Inner projections for two electrons on a 3-sphere, with screened Coulomb repulsion

Two electrons on the surface of a 3-sphere in ℝ⁴ have H = −½(∇₁² + ∇₂²) + V, with V = 10/(r + r³) along the chord r, for unit radius. E is the lowest level of symmetry ¹P°, whose states are functions of r times z₁ + z₂.

Bounds are rounded outwards (lower ones down, upper ones up). Gaps come from the printed numbers.

Write the state as f(r) times the free state with orbital momenta 0 and 1. On f, H = 3/2 + K + V, and means ⟨…⟩ have the weight r²(4 − r²)^(3/2) on [0, 2]. Here Krᵏ = ¼k(k + 6) rᵏ − k(k + 1) rᵏ⁻², so Kr = −2/r + (7/4)r and Kr² = −6 + 4r². Its levels are 0, 4, 10, … ⟨Krᵏ⟩ = 0 and ⟨r⟩ = μ = (128/35)/π ≈ 1.164105 give ⟨r⁻¹⟩ = (7/8)μ, ⟨r²⟩ = 3/2, ⟨r³⟩ = (16/9)μ, ⟨r⁴⟩ = 3, ⟨r⁵⟩ = (128/33)μ, ⟨r⁶⟩ = 7 and ⟨r⁷⟩ = (4096/429)μ.

Schwarz's inequality gives V ≥ |g⟩⟨g|/⟨g²/V⟩ for any g. Choosing g = (K − ε)f makes this weaker repulsion solvable: it lifts as many of K's levels above ε as the quadratic form G = ⟨fg⟩ + ⟨g²/V⟩ has negative directions. Try f = 1 + 5r, with Kf = −10/r + (35/4)r and 1/V = (r + r³)/10:
⟨f²⟩ = ⟨1 + 10r + 25r²⟩ = 1 + 10μ + 75/2 = 77/2 + 10μ
⟨f Kf⟩ = ⟨−10/r − 50 + (35/4)r + (175/4)r²⟩ = −(35/4)μ − 50 + (35/4)μ + 525/8 = 125/8
⟨(r + r³)f²⟩ = ⟨r + 10r² + 26r³ + 10r⁴ + 25r⁵⟩ = μ + 15 + (416/9)μ + 30 + (3200/33)μ = 45 + (14275/99)μ
⟨(r + r³)f Kf⟩ = ⟨−10 − 50r − (5/4)r² − (25/4)r³ + (35/4)r⁴ + (175/4)r⁵⟩ = 115/8 + (10750/99)μ
⟨(r + r³)(Kf)²⟩ = ⟨100/r − 75r − (1575/16)r³ + (1225/16)r⁵⟩ = (175/2)μ − 75μ − 175μ + (9800/33)μ = (8875/66)μ.
So G ≈ 31.279 − 78.297ε + 21.285ε², negative from 0.456 to 3.222. Hence E − 3/2 ≥ 3.222.

At ε = 3.312, one level must be lifted:
f = 1 + 1.6r + 11r²
g = −3.2/r − 69.312 − 2.4992r + 7.568r²
⟨fg⟩ ≈ ⟨−3.2/r − 74.432 − 148.6r − 758.86r² − 15.382r³ + 83.248r⁴⟩ ≈ −1171.06
⟨g²/V⟩ ≈ ⟨1.024/r + 44.36 + 483.04r + 74.161r² + 377.73r³ + 26.019r⁴ − 98.559r⁵ − 3.7828r⁶ + 5.7275r⁷⟩ ≈ 1170.88.
G ≈ −0.18 < 0, so E − 3/2 ≥ 3.312. Bazley's projection on 1, 2, 4, 8 and 16 of K's eigenfunctions gives 3.092, 3.31179, 3.31237, 3.31244 and 3.312538.

Building f from the first n of 1, r, r², …, with Rayleigh–Ritz in the same, encloses E − 3/2. Gaps are relative to V's shift of this level, about 3.31.
n | lower | upper | gap | time
2 | 3.22 | 3.42 | 6.0% | 9 ms
3 | 3.31238 | 3.31263 | 0.0076% | 10 ms
4 | 3.31243 | 3.31263 | 0.0060% | 10 ms
6 | 3.31257460 | 3.31257521 | 1.8×10⁻⁵% | 30 ms
8 | 3.312575127 | 3.312575158 | 9.4×10⁻⁷% | 30 ms
So 4.812575127 ≤ E ≤ 4.812575158.